A Delsarte–Yudin test of the axes through a Reed–Solomon code of length 5 and dimension 3 over GF(5) as a ground state of 1/r on ℝP¹⁹

N = 125 undirected axes in ℝ²⁰ act as classical particles. Two at an angle θ have the distance r = sin θ. The energy E sums 1/r over all 7750 pairs, and E₀ is its minimum. The candidate is the axes through the values of all polynomials of degree below 3 over GF(5) at 5 fixed points, with each symbol replaced by a vertex of a regular simplex in ℝ⁴ centred at 0 and the whole vector normalized.

Bounds are rounded outwards (lower ones down, upper ones up). Unlike other decimals, differences from a bound (also as percentages) use its printed value.

Words that differ in w places have the inner product 1 − (1/4)w. Any 3 symbols determine a word, so inclusion–exclusion counts its partners as 40 at w = 3, 40 at w = 4, 44 at w = 5. For axes these inner products are squared.

With t = cos²θ, a pair has f(t) = 1/(1 − t)^(1/2). The zonal polynomials of ℝP¹⁹ are P₁ = (20t − 1)/19, P₂ = (176t² − 44t + 1)/133, P₃ = (5824t³ − 3120t² + 360t − 5)/3059, … Decimals are calculated from unrounded values, and then rounded.
t | partners n | f | P₁ | P₂ | P₃
0 | 40 | 1 | −1/19 | 1/133 | −5/3059
1/16 | 84 | 1.03279556 | 1/76 | −17/2128 | 431/195776
So E/N = ½ Σ n f = 63.3774135. The candidate's structure factors S_k = 1 + Σ n P_k are S₁ = 0, S₂ = 335/532, S₃ = 54795/48944, so it's a 1-design. Any configuration's S_k are sums of squares, and for h = Σ c_k P_k,
2E/N = 125c₀ − h(1) + Σ n (f − h) + Σ_(k≥1) c_k S_k.
A bound needs h ≤ f and c₁, c₂, … ≥ 0.

Interpolating f at its own 0, 1/16, 1/16 gives Newton coefficients 1, 0.524728944, 0.417525669, and h = 1.02777845 + 0.572864256 P₁ + 0.315516557 P₂. It proves E₀/N ≥ 63.2780, and misses the candidate by (c₂S₂)/2 ≈ 0.099.

With S₁ = 0 the 124 partners have the mean t = 21/496, so Jensen's inequality suggests a tangent nearby. At t = 1/24, f = 1.02150784 and f′ = 0.532960611, so the tangent is h = 1.02594918 + 0.50631258 P₁. The slack f − h = (t − 1/24)² f⁽²⁾(ξ)/2 is nonnegative, like every derivative of f. Hence E₀/N ≥ (125c₀ − h(1))/2 ≈ (125 × 1.02594918 − 1.53226176)/2, and
63.3556 ≤ E₀/N ≤ 63.3775.

These bounds differ by 0.0219, which is 6.0% of the 0.368 saved over random positions. Of the slack, 64.3% comes from t = 0 and 35.7% from t = 1/16. The candidate is not a ground state: numerical descent reaches a verified E/N ≤ 63.3689, which is below the candidate's E/N by 0.00851, or 39% of the gap. So 63.3556 ≤ E₀/N ≤ 63.3689.